When does the well 1/(1 + r)¹⁰ first bind in the s wave? Pointwise and averaged bounds

Take H = −∇² − g v(r) (ħ = 1, mass ½) in the continuum in three dimensions, with v(r) = 1/(1 + r)¹⁰. Bound states with ℓ = 0 appear at g = g₁, g₂, …. Write the radial function at zero energy as f/r, and bound g₁ by iterating from f₀ = 1 − 1/(1 + r)². Compare the start 1 − 1/(1 + r)³, and the case of v multiplied by 1/(1 + r)².

Bounds are rounded outwards (lower ones down, upper ones up), and Temple's parameter ρ is rounded down. Errors and gaps come from the printed numbers.

Let h = Gf be the bounded solution of −h″ = v f with h(0) = 0. G has a positive kernel and eigenvalues 1/gⱼ, so g₁ lies between the extremes of f/Gf for any positive f (Collatz–Wielandt). Put fₙ₊₁ = Gfₙ and y = 1 + r.

v f₀ = 1/y¹⁰ − 1/y¹²
f₁ = 19/3960 − 1/(72y⁸) + 1/(110y¹⁰)
f₀/f₁ has an interior minimum just above 94 at r ≈ 0.071, and has its maximum 1/(19/3960) = 3960/19 ≈ 208.42 at r = ∞.
v f₁ = 19/(3960y¹⁰) − 1/(72y¹⁸) + 1/(110y²⁰)
f₂ = 1553/36837504 − 19/(285120y⁸) + 1/(19584y¹⁶) − 1/(37620y¹⁸)
f₁/f₂ has its minimum, from the slopes, (2/99)/(56/287793) = 2907/28 ≈ 103.82 at r = 0, and has its maximum (19/3960)/(1553/36837504) = 883728/7765 ≈ 113.81 at r = ∞. Indeed f₁ − (2907/28)f₂ = (1 − z²)³(83 + 249z² + 498z⁴ + 830z⁶ − 129z⁸ − 587z¹⁰ − 544z¹²)/197120 ≥ 0, with z = 1/y. Then f₃ and f₄ are found in the same way, but not written out.

G is symmetric, so aᵢ₊ⱼ = ∫₀^∞ v fᵢ fⱼ dr depends only on i + j, and each aₖ/aₖ₊₁ is a Rayleigh quotient above g₁.
a₀ = 1/9 − 2/11 + 1/13 = 8/1287 ≈ 0.006216006
a₁ = 19/35640 − 19/43560 − 1/1224 + 91/75240 − 1/2310 = 1252/22160061 ≈ 0.00005649804, a₀/a₁ = 447678/4069 ≈ 110.0216
a₂ = 568/1087175925 ≈ 5.224545×10⁻⁷, a₁/a₂ = 2042325/18886 ≈ 108.1396
a₃ ≈ 4.845244×10⁻⁹, a₂/a₃ ≈ 107.8283
a₄ ≈ 4.495944×10⁻¹¹, a₃/a₄ ≈ 107.7692

Temple's inequality needs a number ρ ≤ g₂. Here Tr G = ∫ r v dr = 1/72 ≈ 0.013889, so g₁ ≤ a₁/a₂ ≤ 108.2 gives g₂ ≥ 1/(1/72 − 1/108.2) ≥ 215. With ρ = 215, g₁ ≥ (ρaₖ₊₁ − aₖ)/(ρaₖ₊₂ − aₖ₊₁) if the numerator is positive, and k = 0 gives about 0.00593107/0.0000558297. The row for fₙ gives the extremes of fₙ₋₁/fₙ, and then Temple's lower and Rayleigh's upper bound from the unrounded moments up to a₂ₙ, each pair with its relative gap.

iterate | least ratio | greatest | gap/g₁ | Temple | Rayleigh | gap/g₁
f₁ | 94 | 209 | 107% | 106.2 | 108.14 | 1.8%
f₂ | 103.8 | 113.9 | 9.4% | 107.709 | 107.770 | 0.057%
f₃ | 106.77 | 108.72 | 1.8% | 107.7526 | 107.75503 | 0.0023%
f₄ | 107.53 | 107.94 | 0.38% | 107.754333 | 107.754436 | 0.000096%

A validated node count gives 107.7544092 < g₁ < 107.7544093, and g₂ ≈ 522.5. Measured from the middle of that interval, the last step divided the least ratio's error by 4.4 and Rayleigh's by 23. Knowing g₂ ≥ 522 would raise Temple's bound at f₂ to 107.75384, and cut its error from 0.042% to 0.00053%.

Starting instead from f₀ = 1 − 1/(1 + r)³:
v f₀ = 1/y¹⁰ − 1/y¹³
f₁ = 5/792 − 1/(72y⁸) + 1/(132y¹¹)
f₀/f₁ has an interior minimum just above 99.9 at r ≈ 0.10, and has its maximum 1/(5/792) = 792/5 = 158.4 at r = ∞.
v f₁ = 5/(792y¹⁰) − 1/(72y¹⁸) + 1/(132y²¹)
f₂ = 947/16744320 − 5/(57024y⁸) + 1/(19584y¹⁶) − 1/(50160y¹⁹)
f₁/f₂ has an interior minimum just above 105.5 at r ≈ 0.018, and has its maximum (5/792)/(947/16744320) = 1162800/10417 ≈ 111.63 at r = ∞.
a₀ = 1/9 − 1/6 + 1/15 = 1/90 ≈ 0.01111111
a₁ = 5/7128 − 5/9504 − 1/1224 + 17/15840 − 1/3036 = 259/2533680 ≈ 0.0001022229, a₀/a₁ = 28152/259 ≈ 108.6950
a₂ = 1019/1075712400 ≈ 9.472792×10⁻⁷, a₁/a₂ = 2529135/23437 ≈ 107.9121
So a₁/a₂ gives g₁ ≤ 107.92, an error of 0.15% instead of 0.36%, and f₁/f₂ lies between 105.5 and 111.7, a gap of 5.8% instead of 9.4%.

For v multiplied by 1/(1 + r)², from f₀ = 1 − 1/(1 + r)²:
v f₀ = 1/y¹² − 1/y¹⁴
f₁ = 23/8580 − 1/(110y¹⁰) + 1/(156y¹²)
f₀/f₁ has an interior minimum just above 138 at r ≈ 0.045, and has its maximum 1/(23/8580) = 8580/23 ≈ 373.04 at r = ∞.
v f₁ = 23/(8580y¹²) − 1/(110y²²) + 1/(156y²⁴)
f₂ = 2339/151951800 − 23/(943800y¹⁰) + 1/(46200y²⁰) − 1/(78936y²²)
f₁/f₂ has its minimum, from the slopes, (2/143)/(68/759759) = 5313/34 ≈ 156.26 at r = 0, and has its maximum (23/8580)/(2339/151951800) = 407330/2339 ≈ 174.15 at r = ∞. Indeed f₁ − (5313/34)f₂ = (1 − z²)³(73 + 219z² + 438z⁴ + 730z⁶ + 1095z⁸ + 132z¹⁰ − 459z¹² − 678z¹⁴ − 525z¹⁶)/265200 ≥ 0, with z = 1/y.
a₀ = 1/11 − 2/13 + 1/15 = 8/2145 ≈ 0.003729604
a₁ = 23/94380 − 23/111540 − 1/2310 + 133/197340 − 1/3900 = 5468/246921675 ≈ 0.00002214467, a₀/a₁ = 230230/1367 ≈ 168.4199
a₂ = 296/2196529335 ≈ 1.347580×10⁻⁷, a₁/a₂ = 1398441/8510 ≈ 164.3291
a₃ ≈ 8.233624×10⁻¹⁰, a₂/a₃ ≈ 163.6680
a₄ ≈ 5.034491×10⁻¹², a₃/a₄ ≈ 163.5443
Tr G = 1/110 ≈ 0.0090909 and g₁ ≤ a₁/a₂ ≤ 164.4 allow ρ = 332. Temple's quotient at f₂ is about (1.385983×10⁻⁷)/(8.480886×10⁻¹⁰), so the moments give 163.424 ≤ g₁ ≤ 163.545, while f₁/f₂ lies between 156.2 and 175. These gaps are 0.074% and 11% of the node count's g₁ ≈ 163.5.